A moment bootstrap for the spinless t–V model on the square lattice at n = 1/3

Spinless fermions move on an infinite two-dimensional lattice. The bond vectors, in the lattice basis, are (1,0), (0,1). Each site has four bonds.

  H = Σ_bonds [−t T_ij + V n_i n_j],

with T_ij = c†_i c_j + h.c. and n_i = c†_i c_i. Here t = 1 and V = 3. There are n = 1/3 fermions per site, and e is the ground-state energy per site. Which families of operators raise the lower bound on e most?

Bounds on e are rounded outwards (lower ones down, upper ones up). Gaps and percentages come from the rounded bounds.

For any operators O_a, the matrix ⟨O_a† O_b⟩ is positive semidefinite. The expectation values (moments) of a ground state averaged over the symmetries of H obey this. So the least energy of all symmetric moments that do, and that have the given density, is a lower bound, which a sum of squares certifies. Sites are named by position, so 10 is the site at (1,0). The equation of motion
  [c(11), H] = −[c(01) + c(10) + c(12) + c(21)] + 3 [n(01) + n(10) + n(12) + n(21)] c(11)
suggests which O to try.

Positive density matrices on single bonds, kept throughout, give e ≥ −1.3334. At that optimum the amplitudes g = ⟨c†_i c_j⟩ around a site have Σg² = 4 × 0.333² ≈ 0.444, above Pauli's limit ⟨n⟩(1 − ⟨n⟩) = 0.333 × 0.667 ≈ 0.222. Operators are taken from windows: those of radius 0 to 4, counted in bonds, around the sites 00 01 10 hold 3, 10, 21, 36 and 55 sites. Taking as O every c_i and c†_i in the largest window gives −0.7668. With windows of radius 0, 1, 2, 3 and 4 this bound is −1.3334, −0.8447, −0.7969, −0.7757 and −0.7668.

Upper bounds come from trial states. Uncorrelated sites, filled at random, have energy 2/3. A Hartree–Fock state in a doubled cell (densities that differ by up to 0.43 on equivalent sites) gives e ≤ −0.3357. Separate strips holding 9/10 of the bonds, in matrix-product states of bond dimension 120, give e ≤ −0.3837. A gap is the distance from a lower bound to −0.3837, relative to the energy 2/3 + 0.3837 ≈ 1.0504 gained over the uncorrelated sites.

Each round now tries every remaining family and keeps the best. One-site operators fill the window of radius 4, and the others that of radius 3, which has 56 bonds. Here a pair i, j is a bond; a triple i, j, k is any three connected sites; l is two bonds from i; ñ_i = n_i − ½. Adjoints are included. The 6-site ρ is the density matrix of the sites 00 01 02 10 11 12. A ground state also has ⟨[H, O]⟩ = 0, which is tried for number-conserving O of low degree whose equation needs no new moments. Trials above a size limit were skipped. Each entry is the rise of the rounded lower bound, in percent of the distance 0.3831 from −0.7668 to the upper bound, and 0 stands for anything under 0.05.
family | new moments at first | round 1 | round 2 | round 3
{n_i, c†_i c_j} | 171 | 0 | 0.3 | 0
c_i c_j | 49 | 0 | 0 | 0
ñ_i c_j | 237 | 48.3 | kept | kept
ñ_i ñ_j | 49 | 0 | 0 | 0
c_i c_j c_k | 280 | 0 | 0 | 0.2
c†_i c_l | 253 | 0 | 0 | 0
ñ_i c_l | 591 | 0 | not tried | not tried
6-site ρ | 135 | 31.7 | 8.5 | kept
⟨[H, O]⟩ = 0 | 0 | no equations | no equations | 0.1
Most of what 6-site ρ offered in round 1 is also supplied by ñ_i c_j.

In the ladder each row adds to those above it. The last columns are some uncertified means at one optimum. Sums and limits use their unrounded values.
added | moments | largest matrix | seconds for this solve alone | lower bound | gap | T_ij | n_i n_j | Σg² | Pauli's limit
bonds only | 3 | 2 | <0.1 | −1.3334 | 90% | 0.667 | 0.000 | 0.444 | 0.222
c_i | 36 | 55 | <0.1 | −0.7668 | 36% | 0.383 | 0.000 | 0.147 | 0.222
ñ_i c_j | 273 | 167 | 2 | −0.5817 | 19% | 0.330 | 0.013 | 0.109 | 0.222
6-site ρ | 385 | 167 | 3 | −0.5493 | 16% | 0.328 | 0.018 | 0.107 | 0.222
c_i c_j c_k | 634 | 167 | 4 | −0.5486 | 16% | 0.328 | 0.018 | 0.108 | 0.222

From the bound −0.5486 after round 3, leaving out c_i costs 0.1188; ñ_i c_j costs 0.0919; 6-site ρ costs 0.0331; c_i c_j c_k costs 0.0007.

The gap 0.1649 of the best bound splits among the terms of H by the difference of their uncertified means:
term | coefficient per site | mean in the bound | in the best trial state | part of the gap
T_ij | −2 | 0.3282 | 0.2934 | 0.070
n_i n_j | 6 | 0.0180 | 0.0339 | 0.095

Result: −0.5486 ≤ e ≤ −0.3837, a gap of 16%. The best mean-field energy found, −0.3357, is too high by 0.0480 to 0.2129.